The 6gσ level of CaH²⁰⁺ at R = 2 bohr

An electron in ℝ³ has H = −½Δ − 20/r_A − 1/r_B in atomic units, with A and B fixed 2 apart. In ξ = (r_A+r_B)/2 and η = (r_B−r_A)/2, 6gσ has axial angular momentum m = 0, one node in ξ and 4 nodes in η. We enclose the 6gσ eigenvalue E.

Bounds are rounded outwards (lower ones down, upper ones up). Gaps and percentages come from the printed numbers, unless stated otherwise.

At R = 0 the level is the 6g state of charge 21, at −49/8. 2sσ, 3pσ, 4dσ, 5fσ and 6gσ never cross, so at large R they end at −50 (n = 2 on A), −200/9 (n = 3 on A), −25/2 (n = 4 on A), −8 (n = 5 on A) and −50/9 (n = 6 on A), 6gσ with parabolic numbers n₁ = 1, n₂ = 4.

With E = −(1/2)p², 2r_Ar_B(H−E) splits into
X = −∂(ξ²−1)∂ + p²(ξ²−1) − 42ξ on ξ > 1 and Y = −∂(1−η²)∂ + p²(1−η²) − 38η on |η| < 1.
Let α be X's second eigenvalue, and β Y's fifth. Both grow with p, and they cancel at the p of 6gσ. So any p and λ with α ≥ λ ≥ −β prove E ≥ −(1/2)p², and the reverse inequalities prove the reverse.

For a lower bound take p = 3.6 and λ = −34.7, and put ν = 42/2p = 35/6 and x = 7.2(ξ−1). Expand in Laguerre functions, f = e^(−x/2) Σ cₖLₖ(x). X is the diagonal 14.4(k+1/2) − ν(ν−1) − 42, plus D†D with D = x d/dx + x/2 − 29/6. D†D is a sum of squares that link neighbouring k. Dropping the squares that reach k ≥ 4 can only lower X + 34.7. It leaves a diagonal tail ≥ 29.3 and this form, exact in the proof and rounded here:
−28.29c₀² − 13.89c₁² + 0.5056c₂² + 14.91c₃² + (4.833c₀ + c₁)² + (3.833c₁ + 2c₂)² + (2.833c₂ + 3c₃)².
Gaussian elimination, here and below on the exact form, gives the pivots −4.93 (c₀), 6.54 (c₁), 3.54 (c₂), 3.49 (c₃). Each negative one counts an eigenvalue under λ, and with one negative pivot, α ≥ −34.7.

On series Σ (2l+1)uₗPₗ(η) of Legendre polynomials, Y − 34.7 has the form Σ [(2l+1)(l²+l−72.7)uₗ² + 38(l+1)(uₗ−uₗ₊₁)² + 12.96(l+1)(l+2)(uₗ−uₗ₊₂)²/(2l+3)]. Dropping the squares that reach l ≥ 10 leaves a tail ≥ 37.3 and this symmetric 10×10 band matrix:
l | diagonal | to l+1 | to l+2 | pivot
0 | −26.06 | −38 | −8.64 | −26.1
1 | −82.55 | −76 | −15.55 | −27.1
2 | −112.6 | −114 | −22.22 | 38.3
3 | −114.5 | −152 | −28.8 | −263
4 | −74.74 | −190 | −35.35 | 60.0
5 | 18.97 | −228 | −41.87 | −451
6 | 178.6 | −266 | −48.38 | 395
7 | 416.3 | −304 | −54.89 | 280
8 | 682.5 | −342 | – | 281
9 | 725.6 | – | – | 124
With 4 negative pivots, β ≥ 34.7 and E ≥ −(1/2)(3.6)² ≥ −6.48.

For an upper bound keep every square, but set the coefficients with k ≥ 4 or l ≥ 10 to zero, which can only raise α and β. At p = 3.53, λ = −35.2 and ν = 2100/353, X + 35.2 gives
−29.18c₀² − 15.06c₁² − 0.9417c₂² + 13.18c₃² + (4.949c₀ + c₁)² + (3.949c₁ + 2c₂)² + (2.949c₂ + 3c₃)² + (1.949c₃)²,
with pivots −4.69 (c₀), 6.76 (c₁), 2.52 (c₂), −5.05 (c₃), so α < −35.2. Y − 35.2 gives Σ [(2l+1)(l²+l−73.2)uₗ² + 38(l+1)(uₗ−uₗ₊₁)² + 12.4609(l+1)(l+2)(uₗ−uₗ₊₂)²/(2l+3)]:
l | diagonal | to l+1 | to l+2 | pivot
0 | −26.89 | −38 | −8.307 | −26.9
1 | −84.65 | −76 | −14.95 | −31.0
2 | −116.3 | −114 | −21.36 | 19.7
3 | −119.8 | −152 | −27.69 | −463
4 | −81.45 | −190 | −33.98 | 22.1
5 | 10.75 | −228 | −40.26 | −1383
6 | 168.9 | −266 | −46.52 | 296
7 | 405.0 | −304 | −52.78 | 193
8 | 731.1 | −342 | – | 111
9 | 1159 | – | – | −569
With 5 negative pivots, β < 35.2 and E < −6.23.

Keeping N Laguerre and L Legendre terms, and tuning p, gives these bounds on E. The spreads are the distances between the two bounds on α, and on β, at the true p.
N | L | α spread | β spread | lower | upper | gap/(−E) | time
0 | 0 | – | – | −53.6 | none | – | 5 ms
3 | 6 | 2 | 23 | −13.6 | −4.5 | 144% | 8 ms
3 | 8 | 2 | 3 | −7.02 | −5.81 | 19% | 8 ms
4 | 10 | 0.1 | 0.5 | −6.41 | −6.28 | 2.1% | 10 ms
5 | 12 | 0.0008 | 0.006 | −6.3079 | −6.3064 | 0.024% | 10 ms
6 | 14 | 3×10⁻⁸ | 2×10⁻⁵ | −6.3066287 | −6.3066236 | 8.1×10⁻⁵% | 10 ms
6 | 16 | 3×10⁻⁸ | 3×10⁻⁸ | −6.306624020 | −6.306624005 | 2.4×10⁻⁷% | 10 ms
The first row, with no squares, solves 6p + 21/p − 441/p² = 60. With long cuts but one whole group of squares omitted, the bound is −21.3 without 38(1−η) (238% too low), −8.85 without p²(1−η²) (40% too low) and −8.63 without D†D (37% too low).

Uncertified, the eigenfunctions of X and Y for 6gσ have ⟨ξ⟩ = 1.557, ⟨ξ²⟩ = 2.744, ⟨η⟩ = −0.279 and ⟨η²⟩ = 0.440. So ⟨1/r_A⟩ = (1.557 − 0.279)/(2.744 − 0.440) = 0.555, ⟨1/r_B⟩ = (1.557 + 0.279)/(2.744 − 0.440) = 0.797. Their unrounded values give ⟨−½Δ⟩ = 5.58 and, by the virial theorem, dE/dR = 0.37.

Stretching CaH²⁰⁺ in 6gσ, cuts that reach a gap of 0.01% before rounding give:
R | p | N | L | E
1 | 1.8 | 6 | 10 | [−6.3040, −6.3037]
2 | 3.6 | 5 | 13 | [−6.3069, −6.3065]
3 | 5.2 | 5 | 15 | [−6.0303, −6.0301]
5 | 8.5 | 5 | 18 | [−5.8124, −5.8119]
8 | 14 | 4 | 22 | [−5.7032, −5.7026]
15 | 25 | 4 | 30 | [−5.6286, −5.6283]
At R = 2 the level is below both its limits, so neither −49/8 nor −50/9 bounds it from below.